Three spinless fermions on a ring with a lattice of two wells

Three spinless fermions (ħ = m = 1) move in the continuum on a ring of circumference 10, with −5 ≤ x ≤ 5, in the potential v(x) = −0.5 cos(πx/2.5). They have the softened dipolar repulsion w(r) = 2/(r² + 1)^(3/2) along the chord r = (10/π)|sin(πΔx/10)|. E is the lowest level without flux. What does a flux Φ of half a quantum do?

Bounds, including those on w and one-particle levels, are rounded outwards (lower ones down, upper ones up). Gaps come from the printed numbers.

The lowest one-particle levels are:
Φ | orbital | free wavenumber | energy to first order in v | certified at least
0 | 1 | 0 | 0 + 0 | −0.138
0 | 2, 3 | ±(1/5)π | 0.197 + 0 ± 0.250 | −0.087, 0.401
0 | 4, 5 | ±(2/5)π | 0.790 + 0 ± 0 | 0.763, 0.900
0 | 6, 7 | ±(3/5)π | 1.777 + 0 ± 0 | 1.790, 1.802
½ | 1, 2 | ±(1/10)π | 0.049 + 0 ± 0 | −0.115, −0.115
½ | 3, 4 | ±(3/10)π | 0.444 + 0 ± 0 | 0.522, 0.522
Dropping w gives E ≥ −0.138 − 0.087 + 0.401 = 0.176, and w ≥ w(10/π) ≥ 0.053 for each of three pairs raises that to 0.335.

A preliminary trial state gives E ≤ 0.64. Bazley's inequality w ≥ P[P(w + c)⁻¹P]⁻¹P − c holds for any projection P and shift c > 0. If P keeps the orbital products with energy under the cutoff 0.64 + 3c, all others stay at or above 0.64, and a finite matrix gives the bound. Projected singly, the pairs in the orbitals (1,2,3), even or odd under exchange, would trade means for harmonic means:
pair | number | ⟨w⟩ | 1/⟨1/(w + 0.1)⟩ − 0.1
(1,2) odd | 1 | 0.540 − 0.466 ≈ 0.074 | 0.067
(1,3) odd | 1 | 0.358 − 0.171 ≈ 0.187 | 0.114
(2,3) odd | 1 | 0.341 − 0.106 ≈ 0.235 | 0.148
First order is about 0.176 + 0.074 + 0.187 + 0.235 ≈ 0.672. The cutoff 0.94 keeps three states and gives 0.543. The best trial state's main configurations in the first eight orbitals have these uncertified weights.
orbitals | energy | in that matrix's lowest state | in the best trial state
(1,2,3) | −0.138 − 0.087 + 0.401 = 0.176 | 1.0000 | 0.9809
(1,4,5) | −0.138 + 0.763 + 0.900 = 1.525 | left out | 0.0104
(2,3,5) | −0.087 + 0.401 + 0.900 = 1.214 | left out | 0.0028
(1,2,7) | −0.138 − 0.087 + 1.802 = 1.577 | left out | 0.0019
(2,4,6) | −0.087 + 0.763 + 1.790 = 2.466 | left out | 0.0014
(2,5,7) | −0.087 + 0.900 + 1.802 = 2.615 | left out | 0.0009
(1,6,7) | −0.138 + 1.790 + 1.802 = 3.454 | left out | 0.0007
all others | – | under 0.0005 | 0.0010

Rayleigh–Ritz gives upper bounds, and gaps are relative to w's effect, 0.460.
c | cutoff | states | lower | upper | gap | time
0.1 | 0.94 | 3 | 0.54 | 0.68 | 30% | 30 ms
0.3 | 1.54 | 8 | 0.604 | 0.653 | 11% | 30 ms
1 | 3.64 | 38 | 0.6307 | 0.6381 | 1.6% | 30 ms
2 | 6.64 | 101 | 0.6350 | 0.6364 | 0.30% | 40 ms
5 | 15.64 | 408 | 0.635925 | 0.635989 | 0.014% | 90 ms
10 | 30.64 | 1200 | 0.6359677 | 0.6359703 | 0.00057% | 0.75 s
So 0.6359677 ≤ E ≤ 0.6359703. The trial state has ⟨Σw⟩ ≈ 0.428 and largest natural occupations 0.997, 0.988, 0.986, 0.012.

The same method encloses the other state.
state | bound without w | main orbitals and weight | lower | upper | minus E
lowest level at Φ = ½ | 0.292 | degenerate | 0.7618537 | 0.7618565 | [0.1258834, 0.1258888]
The flux raises the ground state by between 0.1258834 and 0.1258888.

Other repulsions give:
w | ground state at Φ = 0 | at Φ = ½ | shift
0.2/(r² + 1)^(3/2) | [0.22651, 0.22653] | [0.34318, 0.34320] | [0.11665, 0.11669]
0.5/(r² + 1)^(3/2) | [0.29860, 0.29861] | [0.41709, 0.41710] | [0.11848, 0.11850]
1/(r² + 1)^(3/2) | [0.41504, 0.41505] | [0.53630, 0.53632] | [0.12125, 0.12128]
3/(r² + 1)^(3/2) | [0.84385, 0.84393] | [0.97337, 0.97340] | [0.12944, 0.12955]